Gap of a valence-bond solid of spin 3

An infinite chain repeats the sites A, B, of spins 3, 3. H = Σhᵢ has P(6) on AB and P(2) + P(3) + P(4) + P(5) + P(6) on BA, where P(J) projects two neighbours on total spin J. Bound the bulk gap Δ.

All bounds are rounded outwards (lower ones down, upper ones up). The percentage width comes from the printed bounds, as does the percentage after “at least”, which is rounded down.

The ground state Ω has n = 1, 5 spin-½ singlets on AB, BA, which caps J at 5, 1, and is unique by the AKLT argument. With x = Sᵢ·Sᵢ₊₁:
AB: J = 0, 1, 2, 3, 4, 5, 6 has x = −12, −11, −9, −6, −2, 3, 9, so h = (x + 12)(x + 11)(x + 9)(x + 6)(x + 2)(x − 3)/7484400
BA: J = 0, 1, 2, 3, 4, 5, 6 has x = −12, −11, −9, −6, −2, 3, 9, so h = (x + 12)(x + 11)(5x⁴ − 26x³ − 207x² + 36x + 3132)/226800

Upper bounds. The single mode ΣuᵢSᵢᶻΩ is orthogonal to Ω. Sᵢᶻ raises a bond's total spin J by at most 1, so the bond costs K|uᵢ − uᵢ₊₁|², with K the product of the top J's probability, the mean squared matrix element and the first penalty. Correlations are ⟨SᵢᶻSⱼᶻ⟩ = (Sᵢ+1)(Sⱼ+1)/3 times −n/(n+2) for each bond between.
bond | J: probability | squared element | K | −n/(n+2)
AB | 0: 1/21, 1: 20/147, 2: 10/49, 3: 5/21, 4: 11/49, 5: 22/147 | 5 → 6: 13/22 | 13/147 | −1/3
BA | 0: 3/7, 1: 4/7 | 1 → 2: 5/2 | 10/7 | −5/7
For uᵢ = (−1)ⁱ a cell has energy 892/147 and squared norm 88/3, so Δ ≤ 223/1078. Optimizing a plane wave that alters Ω's matrix-product tensors on 1, 2 sites (16, 184 parameters, 0.2 s) gives Δ ≤ 0.141, 0.110 at a phase per cell of 0. On 1 site, waves with Sᶻ = 0, 1, 2 give 0.141, 0.141, 0.538.

On three sites the penalized spins of the two bonds overlap by 6j symbols. The lowest sectors of h₁ + h₂ with several states in which both bonds can be penalized:
sites | total spin | bond spins | overlaps | least nonzero level
ABA | 3 | 6 × 2,3,4,5,6 | [[5√65/84,√91/42,3√13/154,√143/924,1/924]] | 13/28
ABA | 4 | 6 × 2,3,4,5,6 | [[√65/12,√1001/66,√195/66,√55/132,1/132]] | (E − 1)⁴(48E² − 96E + 13) = 0, E = (12 − √105)/12
ABA | 5 | 6 × 2,3,4,5,6 | [[√1430/66,√2002/66,3√10/22,√110/66,1/33]] | 1
ABA | 6 | 6 × 3,4,5,6 | [[√462/33,3√6/11,2√33/33,1/11]] | 1
ABA | 7 | 6 × 4,5,6 | [[2√17/11,√187/22,5/22]] | 1
ABA | 8 | 6 × 5,6 | [[√3/2,1/2]] | 1
BAB has the same least levels as ABA.
Over all sectors, listed or not, the nonzero levels are at least 0.146 on ABA and BAB. As H² ≥ Σ(hᵢ + hᵢ₊₁)² − Σhᵢ², and h² is at most its largest weight times h, H² ≥ γH holds with γ, set by AB, equal to 0.146 + 0.146 − 1, which is not positive.

Lower bounds. Let εₘ be the least nonzero level of m consecutive terms with open ends. Terms more than 1 apart commute, so their products are ≥ 0, and ‖h‖ ≤ 1. Squaring the block and adding its translates, as Knabe did, then gives Δ ≥ (mεₘ − 1)/(m − 1), which no length below makes positive. More flexibly, a semidefinite program makes Σᵢⱼhᵢhⱼ/(m − |i − j|) − γΣhᵢ/m + Y⊗1 − 1⊗Y ≥ 0 on the block, where Y acts on the excited states of m − 1 terms, within each total spin. Over all translates Y cancels and only distant products are missing, so H² ≥ γH and Δ ≥ γ.
m | largest matrix | εₘ ≥ | its total spin and sites | unknowns in Y | γ | seconds
2 | 7 | 0.1460 | 4, ABA | 6 | fails (≈ −0.71) | 0.07
3 | 33 | 0.1306 | 3, ABAB | 188 | fails (≈ −0.0098) | 0.5
4 | 189 | 0.1263 | 4, ABABA | 5778 | 0.0927 | 59

What mattered at m = 4. Each version of that inequality is limited by a worst block state (uncertified), whose products at distance 0, 1, … add up to about the best γ, in units of its energy. With Y = 0 it has 17, 33, 33, 17% of its energy on successive terms (averaged over degenerate states), whereas Y forces equal shares, on average over where the block starts.
version | % of its energy in the leading parts of h | products by distance | γ
Y = 0 | AB(6): 51, BA(2): 38, BA(3): 10, BA(4): 1, the rest: <1 | 1.000, −1.247, 0.144, 0.004 | none
no products beyond distance 1 | AB(6): 50, BA(2): 35, BA(3): 13, BA(4): 2, the rest: <1 | 1.000, −1.230 | none
full | AB(6): 54, BA(2): 38, BA(3): 7, BA(4): 1, the rest: <1 | 1.0000, −1.0873, 0.1736, 0.0064 | 0.0927

So 0.0927 ≤ Δ ≤ 0.110, a width of 16% of the upper bound. The bound from the best explicit u above is too high by at least 88%.